An exciton in a square quantum well in a magnetic field

An electron and a hole with m_h/m_e = 1.5 lie between hard walls at z = 0 and 0.125. With p their relative momentum in the plane and r their distance, H = ½(p + A)² − 0.3∂²/∂z_e² − 0.2∂²/∂z_h² − 1/r, and A = 0.25(−y, x), in effective atomic units. In the continuum, enclose E, the lowest level with L_z = 0 that is even about the midplane, measured from 32π² + 0.25.

Bounds are rounded outwards (lower ones down, upper ones up), with the costs Δ rounded down, and θ and the lowest K up. Percentages come from the printed bounds, and the one after “at most” is rounded up.

With ρ the distance in the plane, 1/r ≤ 1/ρ, and dropping the diamagnetic term gives the two-dimensional level n = 1/2, E ≥ −2 − 0.25, the last term being B(L_z − 1)/2.

Subband n is sin(nπz/0.125). The next six pairs of electron and hole subbands of even parity, (2, 2), (1, 3), (3, 1), (2, 4), (3, 3) and (1, 5), cost 3, 16/5, 24/5, 39/5, 8 and 48/5 times 32π² more than the lowest, or at least Δ = 947, 1010, 1515, 2463, 2526 and 3031. Hydrogen's ground state and the diamagnetic inequality give ⟨1/r⟩ ≤ √(2⟨K⟩) for the whole kinetic energy K. The ratio of that bound to K's excess over the threshold falls as K grows. So in the higher subbands it is greatest at their lowest K, about 1264, where it's √2528/947 ≤ θ = 0.054. So 0.946Δ is left after the attraction. Let V(ρ) be the elements of 1/r from the lowest subband, with V₁ the diagonal one. Keeping that subband alone, the planar well of depth V₁ bounds E from above. Completing a square with each higher subband's remaining cost gives the deeper well W = V₁ + ΣV²/(0.946Δ), which bounds it from below. The table shows three of the V. Its W sums five, unrounded, and charges the rest of the variance to the sixth Δ.
ρ | 1/ρ | V₁ | V to (2, 2) | V to (1, 3) | V to (3, 1) | variance of 1/r | W | 0.98/ρ + 0.05 + 0.03125ρ²
0.005 | 200 | 64.1 | 26 | −13 | −13 | 2600 | 65.8 | 196
0.009 | 111 | 50.6 | 17 | −9.1 | −9.1 | 870 | 51.2 | 109
0.02 | 50.0 | 33.4 | 7.8 | −4.3 | −4.3 | 130 | 33.5 | 49.1
0.03 | 33.3 | 25.7 | 4.5 | −2.5 | −2.5 | 38 | 25.7 | 32.7
0.06 | 16.7 | 15.1 | 1.3 | −0.72 | −0.72 | 2.7 | 15.1 | 16.4
0.1 | 10.0 | 9.57 | 0.38 | −0.22 | −0.22 | 0.25 | 9.57 | 9.85
0.2 | 5.00 | 4.94 | 0.058 | −0.034 | −0.034 | 0.0058 | 4.94 | 4.95
0.4 | 2.50 | 2.49 | 0.0078 | −0.0045 | −0.0045 | 1.0e-4 | 2.49 | 2.51
0.7 | 1.43 | 1.43 | 0.0015 | −8.6e-4 | −8.6e-4 | 3.7e-6 | 1.43 | 1.47
1 | 1.00 | 0.999 | 5.1e-4 | −3.0e-4 | −3.0e-4 | 4.4e-7 | 0.999 | 1.06
The last column is proved to exceed W, so E ≥ −0.25 − 0.05 − 0.98²/(2·0.5²) ≥ −2.23. The mean squared separation along z is (1/64)·(1/6 − 1/π²) ≈ 0.001021, so far out V₁ ≈ 1/ρ − 5.11e-4/ρ³.

Fine staircases put V₁'s level between −1.95446 and −1.95229, so E ≤ −1.95229. All the V² add up to the variance of 1/r in the lowest subband, so W's sum can stop after a few terms, with the remainder charged to the next Δ:
terms | next Δ | lower | gap/binding | seconds
0 | 947 | −1.95723 | 0.25% | 0.7
1 | 1010 | −1.95710 | 0.25% | 0.6
2 | 1515 | −1.95655 | 0.22% | 0.6
3 | 2463 | −1.95618 | 0.20% | 0.6
5 | 3031 | −1.95610 | 0.20% | 0.6
So one subband misses at most 0.20% of the binding energy, which is taken at the upper bound. The staircases' own error is 57% of the last gap.

The one-subband state has ⟨ρ⟩ ≈ 0.553 and ⟨V₁⟩ ≈ 3.25, and ⟨V²⟩/Δ is 0.69/947 ≈ 7.3e-4 for (2, 2), 0.20/1010 ≈ 2.0e-4 for (1, 3), 0.20/1515 ≈ 1.3e-4 for (3, 1), 0.068/2463 ≈ 2.8e-5 for (2, 4) and 0.28/2526 ≈ 1.1e-4 for (3, 3) (uncertified).

Scaling the width, with each E measured from its own subband:
width | θ | lower | upper | gap/binding
0.0375 | 0.016 | −2.13303 | −2.13163 | 0.066%
0.075 | 0.032 | −2.04870 | −2.04638 | 0.11%
0.1 | 0.043 | −2.00009 | −1.99706 | 0.15%
0.125 | 0.054 | −1.95610 | −1.95229 | 0.20%
0.15 | 0.064 | −1.91591 | −1.91126 | 0.24%